Twelve bosons on Haldane's sphere at 2l = 15 with V₀, V₂, V₄ and V₆ repulsion

N = 12 bosons share the 16 orbitals of one Landau level on a sphere, a finite shell with l = 15/2. That is the value 2l = (3/2) N − 3 of Jain's ν = 2/3 state. With n_m the number of pairs of angular momentum 2l − m (m even), and Haldane's pseudopotentials V_m as coefficients,
H = n₀ + 0.6 n₂ + 0.4 n₄ + 0.2 n₆.
Bound the ground-state energy E.

Bounds are rounded outwards (lower ones down, upper ones up), and the certificate's constant down. Gaps come from the printed numbers, and the shares of the excess are rounded to sum to 100%.

The 8 numbers n_m ≥ 0 sum to 66. Spread evenly over the pair states they give 29.21, the mean energy of all 1.7×10⁷ states. The occupations 4000000000080000 of the L_z orbitals give E ≤ 24.07. An unrestricted condensate (0.1 s) gives E ≤ 25.59. The best vector in 332,578 occupation states (44 s) gives E ≤ 21.46. Gaps to the best upper bound are given as shares of the 7.75 gained below that mean.

Minimizing ⟨H⟩ over mean n_m, under conditions that every state obeys, bounds E from below. The rank-k density multipole has the square G_k = 12 + 2 Σ R_k(m) n_m ≥ 0, where the 6j symbol in R_k(m) = 16(−1)^m{15/2 15/2 15−m; 15/2 15/2 k} makes it a polynomial in x = (15 − m)(16 − m)/127.5 − 1: R₁ = x, R₂ = (255 x² + 2 x − 85)/168.
With G₁ alone, the minimum 18.82 has n₂ = 659/21 and n₈ = 727/21, where R₁ ≈ 0.427, −0.561 and G₁ = 0. Dually, with rounded multipliers, every V_m ≥ 0.3404 + 0.6071 R₁, and Σ R_k n_m ≥ −6, so E ≥ 66·0.3404 − 6·0.6071 ≥ 18.82.
With G₁ and G₂ alone, the minimum 19.10 has n₀ ≈ 2.24, n₂ = 815/29 and n₈ = 820/23, where R₂ ≈ 0.686, −0.224, −0.035 and G₁ = G₂ = 0. Dually, again with rounded multipliers, every V_m ≥ 0.3581 + 0.6308 R₁ + 0.1243 R₂, so E ≥ 66·0.3581 − 6·0.7551 ≥ 19.10.
With G₁, …, G₄ alone, the minimum 20.40 has n₀ ≈ 7.89, n₂ ≈ 10.29, n₄ ≈ 15.86 and n₈ ≈ 31.96, where R₄ ≈ 0.282, −0.237, 0.377, −0.368 and G₁ = G₂ = G₄ = 0.
With G₁, …, G₈ alone, the minimum 20.49 has n₀ ≈ 8.10, n₂ ≈ 10.78, n₄ ≈ 12.25, n₆ ≈ 5.11 and n₈ ≈ 29.76, where R₇ ≈ 0.026, 0.378, −0.264, 0.322, −0.292 and G₁ = G₂ = G₄ = G₇ = 0.
Each row gives the bound, and the multipole that its minimum violates most, both from unrounded n_m.
conditions | E ≥ | gap | worst multipole | time
G_k, k ≤ 1 | 18.82 | 34% | G₄ = −28 | <1 ms
G_k, k ≤ 2 | 19.10 | 30% | G₄ = −26 | <1 ms
G_k, k ≤ 3 | 19.10 | 30% | G₄ = −26 | <1 ms
G_k, k ≤ 4 | 20.40 | 14% | G₇ = −6.9 | <1 ms
G_k, k ≤ 5 | 20.40 | 14% | G₇ = −6.9 | <1 ms
G_k, k ≤ 6 | 20.40 | 14% | G₇ = −6.9 | <1 ms
G_k, k ≤ 8 | 20.49 | 13% | all ≥ 0 | <1 ms

A rounded certificate for the full linear program subtracts
0.296 G₁ + 0.043 G₂ + 0.058 G₄ + 0.012 G₇
from H, leaving the constant −4.9080 and pair energies ≥ 0.3845. So E ≥ 66·0.3845 − 4.9080 ≥ 20.46. The best trial state's excess of 1.00 over that sits, by unrounded values, in G₄ (38%), G₂ (30%), G₇ (12%), n₁₀ (10%) and n₁₂ (5%), with the other 5% in smaller terms. The unrounded certificate, which isn't printed, proves the stronger 20.49.

In all, 20.49 ≤ E ≤ 21.46, with the lower bound from the unrounded certificate.

The mean n_m at each optimum, and the structure factor from all the unrounded n_m (uncertified):
m | x | spread evenly | linear program | best trial
0 | 0.88 | 15.04 | 8.10 | 10.38
2 | 0.43 | 13.10 | 10.78 | 8.98
4 | 0.04 | 11.16 | 12.25 | 7.70
6 | −0.29 | 9.22 | 5.11 | 13.03
8 | −0.56 | 7.28 | 29.76 | 22.92
10 | −0.76 | 5.34 | 0 | 1.34
12 | −0.91 | 3.40 | 0 | 0.82
14 | −0.98 | 1.46 | 0 | 0.83
G_k/12 for k = 1, …, 12, linear program: 0, 0, 3.02, 0, 1.50, 2.78, 0, 1.35, 3.26, 0.96, 0.35, 2.50.
Best trial: 0.00, 0.56, 3.24, 0.54, 0.91, 2.58, 0.84, 1.20, 2.12, 0.97, 1.00, 2.52.

Adding ⟨H⟩ ≤ 21.46 and extremizing each quantity proves that every ground state has 1.01 ≤ ⟨n₀⟩ ≤ 17.34, 0.45 ≤ ⟨n₂⟩ ≤ 28.92, ⟨G₃⟩ ≤ 62.34 and G₁ ≤ 3.27. As L(L + 1) = 63.75 G₁, its angular momentum is L ≤ 13, out of a possible 90.